Energy bounds for the spin-½ Heisenberg chain with bonds from the substitution A → ABAB, B → A

An infinite chain has spins Sₙ of length ½ (ħ = 1). A bond of type A adds Sₙ·Sₙ₊₁ to H, and one of type B adds −0.5 Sₙ·Sₙ₊₁. The letters are those of the infinite word that A → ABAB, B → A generates. Bound the ground-state energy per site, e.

Bounds are rounded outwards (lower ones down, upper ones up). Gaps come from the printed bounds.

The word begins ABABAABABAABABABABAABABA. The letter counts transform by [[2, 1], [2, 0]], with leading eigenvalue 1 + √3, so A and B have frequencies √3/3 and (3 − √3)/3. Counting longer words in the substituted ones gives theirs likewise. Share each term equally among the windows of three spins that hold it. H is the sum of the windows' operators, so e is at least the mean of their lowest levels.

bonds | frequency | operator | lowest level
AA | (−3 + 2√3)/3 | 0.5 S₁·S₂ + 0.5 S₂·S₃ | −0.5
AB | (3 − √3)/3 | 0.5 S₁·S₂ − 0.25 S₂·S₃ | −(1 + 2√7)/16 ≈ −0.3932
BA | (3 − √3)/3 | −0.25 S₁·S₂ + 0.5 S₂·S₃ | −(1 + 2√7)/16 ≈ −0.3932

So e ≥ −0.4098.

On four spins equal shares give −0.4045. Shares may depend on the word, if they still add up along the chain. These optimized and rounded ones do better:

bonds | frequency | operator | lowest level
AAB | (−3 + 2√3)/3 | 0.5 S₁·S₂ + 0.5 S₂·S₃ − 0.25 S₃·S₄ | −0.54713
ABA | (3 − √3)/3 | 0 | 0
BAA | (−3 + 2√3)/3 | −0.25 S₁·S₂ + 0.5 S₂·S₃ + 0.5 S₃·S₄ | −0.54713
BAB | 2 − √3 | −0.25 S₁·S₂ + S₂·S₃ − 0.25 S₃·S₄ | −(1 + 2√7)/8 ≈ −0.78644

So e ≥ −0.3801.

On five spins equal shares give −0.3921. These optimized and rounded ones do better:

bonds | frequency | operator | lowest level
AABA | (−3 + 2√3)/3 | 0.32 S₁·S₂ + 0.36 S₂·S₃ − 0.16 S₃·S₄ + 0.02 S₄·S₅ | −0.3797
ABAA | (−3 + 2√3)/3 | 0.02 S₁·S₂ − 0.18 S₂·S₃ + 0.36 S₃·S₄ + 0.32 S₄·S₅ | −0.3836
ABAB | 2 − √3 | 0.02 S₁·S₂ − 0.14 S₂·S₃ + 0.48 S₃·S₄ − 0.12 S₄·S₅ | −0.3879
BAAB | (−3 + 2√3)/3 | −0.08 S₁·S₂ + 0.3 S₂·S₃ + 0.3 S₃·S₄ − 0.08 S₄·S₅ | −0.3284
BABA | 2 − √3 | −0.12 S₁·S₂ + 0.48 S₂·S₃ − 0.12 S₃·S₄ + 0.02 S₄·S₅ | −0.3859

So e ≥ −0.3763.

From above, cut the chain into blocks in symmetrized ground states, so that cut bonds average to zero. For example, open blocks have ground energies −0.750 for A, −0.125 for B, −1.094 for AAB, −1.521 for ABA and −0.866 for BAB. Optimized cuts give e ≤ −0.316 for blocks of up to 2 spins, −0.356 for 4, −0.3610 for 6, −0.3639 for 8, −0.3648 for 10, −0.3659 for 12 and −0.3663 for 14. With up to six, the main blocks are ABAA (49% of the spins), AABA (28%) and ABABA (17%). After 7 substitutions A and B become blocks of 1552 and 568 spins that tile the chain with the frequencies of A and B. On them, matrix-product states of bond dimension 16 have energies of at most −571.44 and −208.88, so the mean energy over the mean length gives e ≤ −0.36810.

In the optimized lower bounds below, each window may pass to the next any operator on their common spins, which can beat the shares printed above. A gap is the distance to −0.36810, as a fraction of |e| ≈ 0.36810.

spins | words | equal shares | gap | optimized | gap | time
3 | 3 | −0.4098 | 11% | −0.4098 | 11% | 0.07 s
4 | 4 | −0.4045 | 9.9% | −0.380 | 3.2% | 0.1 s
5 | 5 | −0.3921 | 6.5% | −0.3735 | 1.5% | 0.2 s
6 | 6 | −0.389 | 5.7% | −0.3711 | 0.81% | 0.3 s
7 | 7 | −0.385 | 4.6% | −0.3699 | 0.49% | 0.6 s
8 | 9 | −0.383 | 4.0% | −0.36882 | 0.20% | 2 s

Hence −0.36882 ≤ e ≤ −0.36810. The lower bound comes from the optimized windows of eight spins in this table, by a separate certificate that is not printed.